Anticommutators of three-fermion operators for the Hubbard model on an infinite decorated chain of five sites per cell

The number of electrons is free. h is the hopping below for each spin, plus U(n↑ − ½)(n↓ − ½) on each site of one cell. H is the sum of h over all shifts of the site numbers by multiples of 5. Enclose the ground-state energy per cell, e₀, for
  (a) the hopping (−c₁†c₂ − c₁†c₃ − 2c₂†c₄ − c₂†c₅ − 2c₃†c₅ − 2c₅†c₁₀ + h.c.), with U = 8
  (b) the hopping (−4c₁†c₂ − 2c₁†c₃ − 3c₂†c₄ − 2c₂†c₅ − 4c₃†c₅ − 4c₅†c₁₀ + h.c.), with U = 8
  (c) the hopping (−2c₁†c₂ − 4c₁†c₃ − 4c₂†c₄ − 4c₂†c₅ − 2c₃†c₅ − c₅†c₁₀ + h.c.), with U = 24
  (d) the hopping (−3c₁†c₂ − 4c₁†c₃ − c₂†c₄ − c₂†c₅ − 3c₃†c₅ − 4c₅†c₁₀ + h.c.), with U = 8, 8, 16, 16, 8 site by site

Bounds are rounded outwards (lower ones down, upper ones up). Percentages come from the rounded numbers as printed.

(a) For the annihilator χ of one site and spin, let ζ = 2n − 1 for the opposite spin there. Let η be (U/8)ζχ plus each neighbour's annihilator times a share of that bond's hopping. Then η†η + ηη† is the number r², the sum of the squared coefficients. With A = rχ + η and B = rχ − η, A†A + BB† = 2r(r + K), where K is the site's shares of the bonds plus half its interaction. So K ≥ −r. Take, for one translate of each site,
  at c₁, η = ζc₁ − (1/2)c₂ − (1/2)c₃, r² = 1 + 1/4 + 1/4 = 3/2
  at c₂, η = ζc₂ − (1/2)c₁ − c₄ − (1/2)c₅, r² = 1 + 1/4 + 1 + 1/4 = 5/2
  at c₃, η = ζc₃ − (1/2)c₁ − c₅, r² = 1 + 1/4 + 1 = 9/4
  at c₄, η = ζc₄ − c₂, r² = 1 + 1 = 2
  at c₁₀, η = ζc₁₀ − c₅ − (1/2)c₇ − c₈ − c₁₅, r² = 1 + 1 + 1/4 + 1 + 1 = 17/4
Each bond's two shares add up to its hopping, so H is the sum of the K over sites and spins, and e₀ ≥ −2(√6/2 + √10/2 + 3/2 + √2 + √17/2) = −3 − 2√2 − √6 − √10 − √17 ≥ −15.5634.

For an upper bound, use a product of dimers, between which hopping has mean 0. A dimer with hopping t and repulsions U and U′ has the ground-state energy −√(4t² + (U + U′)²/16), and a lone electron has −U/4. Take the dimers 2–4 and 3–5 in every cell, and one electron on each remaining site. Then e₀ ≤ −√(16 + 16) − √(16 + 16) − 2 = −2 − 8√2 ≤ −13.3137.

Hence −15.5634 ≤ e₀ ≤ −13.3137, a gap of 68% of the trial energy's depth below the level of separate atoms (at −10).

(b) Take, for one translate of each site,
  at c₁, η = ζc₁ − (3/2)c₂ − c₃, r² = 1 + 9/4 + 1 = 17/4
  at c₂, η = ζc₂ − (5/2)c₁ − 2c₄ − c₅, r² = 1 + 25/4 + 4 + 1 = 49/4
  at c₃, η = ζc₃ − c₁ − c₅, r² = 1 + 1 + 1 = 3
  at c₄, η = ζc₄ − c₂, r² = 1 + 1 = 2
  at c₁₀, η = ζc₁₀ − 2c₅ − c₇ − 3c₈ − 2c₁₅, r² = 1 + 4 + 1 + 9 + 4 = 19
So e₀ ≥ −2(√17/2 + 7/2 + √3 + √2 + √19) = −7 − 2√2 − 2√3 − √17 − 2√19 ≥ −26.1335.

Take the dimers 1–2 and 3–5 in every cell, and one electron on each remaining site. Then e₀ ≤ −√(64 + 16) − √(64 + 16) − 2 = −2 − 8√5 ≤ −19.8885.

Hence −26.1335 ≤ e₀ ≤ −19.8885, a gap of 63% of the trial energy's depth below the level of separate atoms (at −10).

(c) Take, for one translate of each site,
  at c₁, η = 3ζc₁ − c₂ − 2c₃, r² = 9 + 1 + 4 = 14
  at c₂, η = 3ζc₂ − c₁ − (5/2)c₄ − 2c₅, r² = 9 + 1 + 25/4 + 4 = 81/4
  at c₃, η = 3ζc₃ − 2c₁ − c₅, r² = 9 + 4 + 1 = 14
  at c₄, η = 3ζc₄ − (3/2)c₂, r² = 9 + 9/4 = 45/4
  at c₁₀, η = 3ζc₁₀ − (1/2)c₅ − 2c₇ − c₈ − (1/2)c₁₅, r² = 9 + 1/4 + 4 + 1 + 1/4 = 29/2
So e₀ ≥ −2(√14 + 9/2 + √14 + 3√5/2 + √58/2) = −9 − 3√5 − 4√14 − √58 ≥ −38.2907.

Take the dimers 1–3, 2–4, 6–8, 7–9 and 10–15, repeated every ten sites. Averaging over two cells, e₀ ≤ (−√(64 + 144) − √(64 + 144) − √(64 + 144) − √(64 + 144) − √(4 + 144))/2 = −8√13 − √37 ≤ −34.9271.

Hence −38.2907 ≤ e₀ ≤ −34.9271, a gap of 68% of the trial energy's depth below the level of separate atoms (at −30).

(d) Take, for one translate of each site,
  at c₁, η = ζc₁ − 2c₂ − 2c₃, r² = 1 + 4 + 4 = 9
  at c₂, η = ζc₂ − c₁ − (1/2)c₄ − (1/2)c₅, r² = 1 + 1 + 1/4 + 1/4 = 5/2
  at c₃, η = 2ζc₃ − 2c₁ − (3/2)c₅, r² = 4 + 4 + 9/4 = 41/4
  at c₄, η = 2ζc₄ − (1/2)c₂, r² = 4 + 1/4 = 17/4
  at c₁₀, η = ζc₁₀ − 2c₅ − (1/2)c₇ − (3/2)c₈ − 2c₁₅, r² = 1 + 4 + 1/4 + 9/4 + 4 = 23/2
So e₀ ≥ −2(3 + √10/2 + √41/2 + √17/2 + √46/2) = −6 − √10 − √17 − √41 − √46 ≥ −26.4709.

Take the dimers 1–3, 2–4, 6–8, 7–9 and 10–15, repeated every ten sites. Averaging over two cells, e₀ ≤ (−√(64 + 36) − √(4 + 36) − √(64 + 36) − √(4 + 36) − √(64 + 16))/2 = −10 − 2√5 − 2√10 ≤ −20.7966.

Hence −26.4709 ≤ e₀ ≤ −20.7966, a gap of 83% of the trial energy's depth below the level of separate atoms (at −14).